Is there a complete gap above band 1 of an oblique lattice with plane group p2?

An atom in the infinite continuum has H = −∇² + V with

V = 2 cos y − 1.5 cos(x − y).

The coordinates are the phases bᵢ·r of the cell's reciprocal basis, so ∇² = ∂x² + 0.5∂x∂y + 1.25∂y², with energies in units of ħ²b₁²/2m. Reciprocal vectors G = (h, j) have integer entries, and |G|² = h² + 0.5hj + 1.25j². Bound Δ = min E₂(k) − max E₁(k), over the whole Brillouin zone of the primitive cell. Γ is the point k = 0.

Bounds are rounded outwards (lower ones down, upper ones up), and squared distances are rounded up. Percentages and bounds on Δ come from the printed numbers, unless marked “before rounding” or “by slope”.

Term by term, V ≥ v = −(2×1 + 1.5×1) = −3.5. Treated as separate oscillators (uncertified), the wells give Δ ≈ 1.3.

well at (in units of π) | per primitive cell | V | curvatures κ | quanta √(2κ) | lowest level
(1, 1) | 1 | −3.50 | 0.829, 4.30 | 1.29, 2.93 | −1.39

Symmetry and time reversal leave 1/2 of the zone, a polygon with corners (5/38, −10/19), (−5/38, 10/19), (23/38, −8/19), (15/38, 8/19) and (15/38, −11/19), where |k|² ≤ 35/76. Plane waves up to a cutoff give upper bounds. On the rest H(k) ≥ d(G) = (|G| − |k|max)² − 3.5. If every d exceeds −0.3, subtracting Σ V|G⟩⟨G|V/(d + 0.3) over them (Schur) gives a lower matrix, whose levels below −0.3 are lower bounds at every k. Where a coarse search puts the edges, the two matrices give:

G² up to | waves | least d | E₁ at (1/2, −1/2) | E₂ at (1/2, 0)
4 | 11 | (√4.25 − 0.679)² − 3.5 ≈ −1.6 | ≤ −1.264, no lower bound | ≤ −0.433, no lower bound
7 | 23 | (√8.75 − 0.679)² − 3.5 ≈ 1.7 | [−1.586, −1.543] | [−0.636, −0.614]
17 | 51 | (√18.25 − 0.679)² − 3.5 ≈ 9.4 | [−1.56072, −1.56029] | [−0.622370, −0.622316]
34.25 | 97 | (√34.75 − 0.679)² − 3.5 ≈ 23.7 | [−1.560578, −1.560577] | [−0.622348, −0.622347]

With 97 waves, the symmetry points and corners show that Δ ≤ −0.622 + 1.561 = 0.939:

k | levels for V = 0 | E₁ | E₂
Γ | 0, 1 (×2) | [−1.582, −1.581] | [−0.440, −0.439]
(1/2, 0) | 1/4 (×2) | [−1.562, −1.561] | [−0.623, −0.622]
(0, 1/2) | 5/16 (×2) | [−1.577, −1.576] | [−0.458, −0.457]
(1/2, −1/2) | 7/16 (×2) | [−1.561, −1.560] | [−0.593, −0.592]
(5/38, −10/19) | 0.33 (×2) | [−1.575, −1.574] | [−0.486, −0.485]
(23/38, −8/19) | 0.46 (×3) | [−1.563, −1.562] | [−0.586, −0.585]

In between, use that H(k) − |k|² is affine in k. Cut the domain into six cells and freeze the lowest state of each centre. Its energy is at least E₁ and convex in k, so the corners prove E₁ ≤ −1.327:

corners | top Ritz value there
(0, 0), (−5/38, 10/19), (15/38, 8/19) | −1.437, −1.500, −1.441
(5/38, −10/19), (0, 0), (5/19, −1/19) | −1.435, −1.534, −1.523
(5/38, −10/19), (23/38, −8/19), (5/19, −1/19) | −1.467, −1.479, −1.478
(5/38, −10/19), (23/38, −8/19), (15/38, −11/19) | −1.509, −1.483, −1.556
(5/19, −1/19), (0, 0), (15/38, 8/19) | −1.535, −1.507, −1.390
(5/19, −1/19), (23/38, −8/19), (15/38, 8/19) | −1.539, −1.357, −1.327

For E₂, cut the domain afresh, and in each cell add to the lower matrix a large multiple of the projector on the centre's lowest state. That has rank one, so the least eigenvalue μ is still at most E₂. For any point c, μ − |k − c|² is concave in k, so its least value at the corners bounds the whole cell. With rounded entries this gives E₂ ≥ −0.809:

corners | μ there | c | squared distance to c | least difference
(0, 0), (−5/38, 10/19), (15/38, 8/19) | −0.488, −0.495, −0.687 | (0.28, 0.3) | 0.233, 0.187, 0.039 | −0.726
(5/38, −10/19), (0, 0), (5/19, −1/19) | −0.509, −0.441, −0.577 | (0.21, −0.24) | 0.120, 0.091, 0.052 | −0.629
(5/38, −10/19), (23/38, −8/19), (5/19, −1/19) | −0.563, −0.650, −0.549 | (0.41, −0.39) | 0.120, 0.037, 0.140 | −0.689
(5/38, −10/19), (23/38, −8/19), (15/38, −11/19) | −0.548, −0.657, −0.586 | (0.47, −0.45) | 0.135, 0.022, 0.032 | −0.683
(5/19, −1/19), (0, 0), (15/38, 8/19) | −0.549, −0.502, −0.666 | (0.27, 0.29) | 0.148, 0.218, 0.046 | −0.720
(5/19, −1/19), (23/38, −8/19), (15/38, 8/19) | −0.580, −0.588, −0.605 | (0.5, 0.01) | 0.069, 0.221, 0.201 | −0.809

Conversely, E₁ ≥ −1.5605777 at (1/2, −1/2) and E₂ ≤ −0.6223472 at (1/2, 0), so Δ ≤ 0.9382305. The slack is the distance to that, as a share of its size. Now bisect the worst cell repeatedly, each half keeping its parent's bound if that is better. Here the corner values and distances aren't rounded. For comparison, the last column uses only that √(E + 3.5) has slope at most 1 in k, with at least as many cells.

cells | max E₁ ≤ | min E₂ ≥ | Δ ≥ | slack | time | Δ ≥, by slope
3 + 3 | −1.031 | −0.974 | 0.057 | 94% | 23 ms | −3.565
6 + 6 | −1.327 | −0.807 | 0.520 | 45% | 57 ms | −2.050
24 + 24 | −1.518 | −0.637 | 0.881 | 6.1% | 0.3 s | −0.300
100 + 100 | −1.5551 | −0.6224 | 0.9327 | 0.59% | 1.1 s | 0.380
400 + 100 | −1.56031 | −0.62236 | 0.93795 | 0.030% | 1.9 s | 0.689
1600 + 100 | −1.5605775 | −0.6223534 | 0.9382241 | 0.00068% | 6.3 s | 0.839

So 0.9382241 ≤ Δ ≤ 0.9382305, and the gap is complete. Before rounding, the cutoff's uncertainty in the two levels behind the upper bound makes up 1.7% of this interval. Discarding the cells whose bounds rule them out puts the maximum within 0.057 of (1/2, −1/2) and the minimum within 0.017 of (1/2, 0), up to symmetry, so the gap is indirect. The oscillator estimate is about 1.4 times the gap.

The same proof at other depths gives:

V scaled by | max E₁ | min E₂ | Δ
0.25 | [0.085, 0.087] | [0.186, 0.191] | [0.099, 0.106]
0.5 | [−0.407, −0.402] | [0.015, 0.018] | [0.417, 0.425]
0.75 | [−0.963, −0.961] | [−0.259, −0.258] | [0.702, 0.705]
1 | [−1.5605777, −1.5605775] | [−0.6223534, −0.6223472] | [0.9382241, 0.9382305]